Quantum Max Cut on a 3-regular graph with 12 vertices and 18 edges

On 12 qubits, hᵢⱼ = (1 − SWAPᵢⱼ)/2 projects on a singlet. Bound the top eigenvalue λ of Σ hᵢⱼ over the 18 edges 1–2, 1–3, 1–5, 2–3, 2–7, 3–4, 4–5, 4–10, 5–6, 6–7, 6–11, 7–8, 8–9, 8–12, 9–10, 9–12, 10–11, 11–12.

Bounds are rounded outwards (lower ones down, upper ones up). Percentages come from the printed bounds, and the share of λ that the matching achieves is rounded down.

Any state's score bounds λ from below. A maximum cut, {1,2,4,6,8,10,12} | {3,5,7,9,11}, misses 1–2, 4–10, 8–12, and scores 15/2 as a product state. Singlets on the matching 1–5, 2–7, 3–4, 6–11, 8–12, 9–10 leave 1/4 on the other edges, and score 6 + 12/4 = 9.

From above, a star of d edges has Σh ≤ (d+1)/2, so the positive parts of 2⟨h⟩ − 1 form a fractional matching. Its dual, yᵢ + yⱼ ≥ 1 with y = 1/2 on every vertex, gives λ ≤ (18 + 6)/2 = 12.

Squares of Hermitian operators are nonnegative, and expand by h² = h and {hᵢⱼ, hᵢₖ} = (hᵢⱼ + hᵢₖ − hⱼₖ)/2. Images are under (1 12)(2 8)(3 9)(4 10)(5 11).
  (9 − 7h₃,₄ − 3(h₄,₅ + h₄,₁₀))² = 81 − 56h₃,₄ − 30(h₄,₅ + h₄,₁₀) − 10.5(h₃,₅ + h₃,₁₀) − 4.5h₅,₁₀, weight 5, 2 images
  (8 − 5(h₁,₅ + h₅,₆) − 2h₄,₅)² = 64 − 37.5(h₁,₅ + h₅,₆) − 18h₄,₅ − 5(h₁,₄ + h₄,₆) − 12.5h₁,₆, weight 8, 2 images
  (2 − (h₂,₇ + h₆,₇ + h₇,₈))² = 4 − 2(h₂,₇ + h₆,₇ + h₇,₈) − 0.5(h₂,₆ + h₂,₈ + h₆,₈), weight 150
  (3 − 2(h₁,₂ + h₁,₃ + h₂,₃))² = 9 − 6(h₁,₂ + h₁,₃ + h₂,₃), weight 50, 2 images
The weighted sum is ≥ 0, with constant 2×5×81 + 2×8×64 + 150×4 + 2×50×9 = 3334. Dropping non-edges, each coefficient of −h should reach 300:
  1–2, 8–12: 50×6 = 300
  1–3, 9–12: 50×6 = 300
  1–5, 11–12: 8×37.5 = 300
  2–3, 8–9: 50×6 = 300
  2–7, 7–8: 150×2 = 300
  3–4, 9–10: 5×56 = 280, short by 20 each
  4–5, 10–11: 5×30 + 8×18 = 294, short by 6 each
  4–10: 2×5×30 = 300
  5–6, 6–11: 8×37.5 = 300
  6–7: 150×2 = 300
Since h ≤ 1, λ ≤ (3334 + 52)/300 < 11.2867.

Diagonalization certifies 10.1797 ≤ λ ≤ 10.1798. Measured from the lower end, the stars are 18% off and these squares 11%. At level k of a hierarchy, a semidefinite program finds the best sum of squares of degree-k polynomials in Paulis or swaps:
  Pauli level 1 (36 moments): λ ≤ 14.4361, 42% off
  swap level 1 (796 moments, 0.3 s): λ ≤ 10.6581, 4.7% off
  Pauli level 2 (796 moments, 0.7 s): λ ≤ 10.4152, 2.3% off

Uncertified ⟨h⟩ at swap level 1 (in brackets, the top eigenstate), for one edge of each symmetry class: 0.45 (0.58) on 1–2, 0.54 (0.51) on 1–3, 0.70 (0.63) on 1–5, 0.46 (0.28) on 2–3, 0.68 (0.71) on 2–7, 0.75 (0.84) on 3–4, 0.54 (0.53) on 4–5, 0.60 (0.42) on 4–10, 0.64 (0.67) on 5–6, 0.54 (0.26) on 6–7. The relaxation puts 7.511 on the 21 pairs within {1…7}, where a total spin ≥ 1/2 allows (7 − 1)(7 + 3)/8 = 7.5. That constraint with its symmetry images gains almost nothing.

Total spin 6 scores 0. For each lower total spin S, the top eigenvalue, and its bound from swap level 1 with ⟨hS²⟩ = S(S+1)⟨h⟩ imposed:
  S = 5, irrep [11,1], dimension 12 − 1 = 11: 2.673; bound 2.909
  S = 4, irrep [10,2], dimension 66 − 12 = 54: 5.130; bound 5.652
  S = 3, irrep [9,3], dimension 220 − 66 = 154: 7.382; bound 7.837
  S = 2, irrep [8,4], dimension 495 − 220 = 275: 8.906; bound 9.391
  S = 1, irrep [7,5], dimension 792 − 495 = 297: 10.118; bound 10.413
  S = 0, irrep [6,6], dimension 924 − 792 = 132: 10.180; bound 10.623
Only S = 0 and 1 have bounds reaching λ.

By the printed squares alone, the matching achieves 9/11.2867 ≥ 79.7% of λ.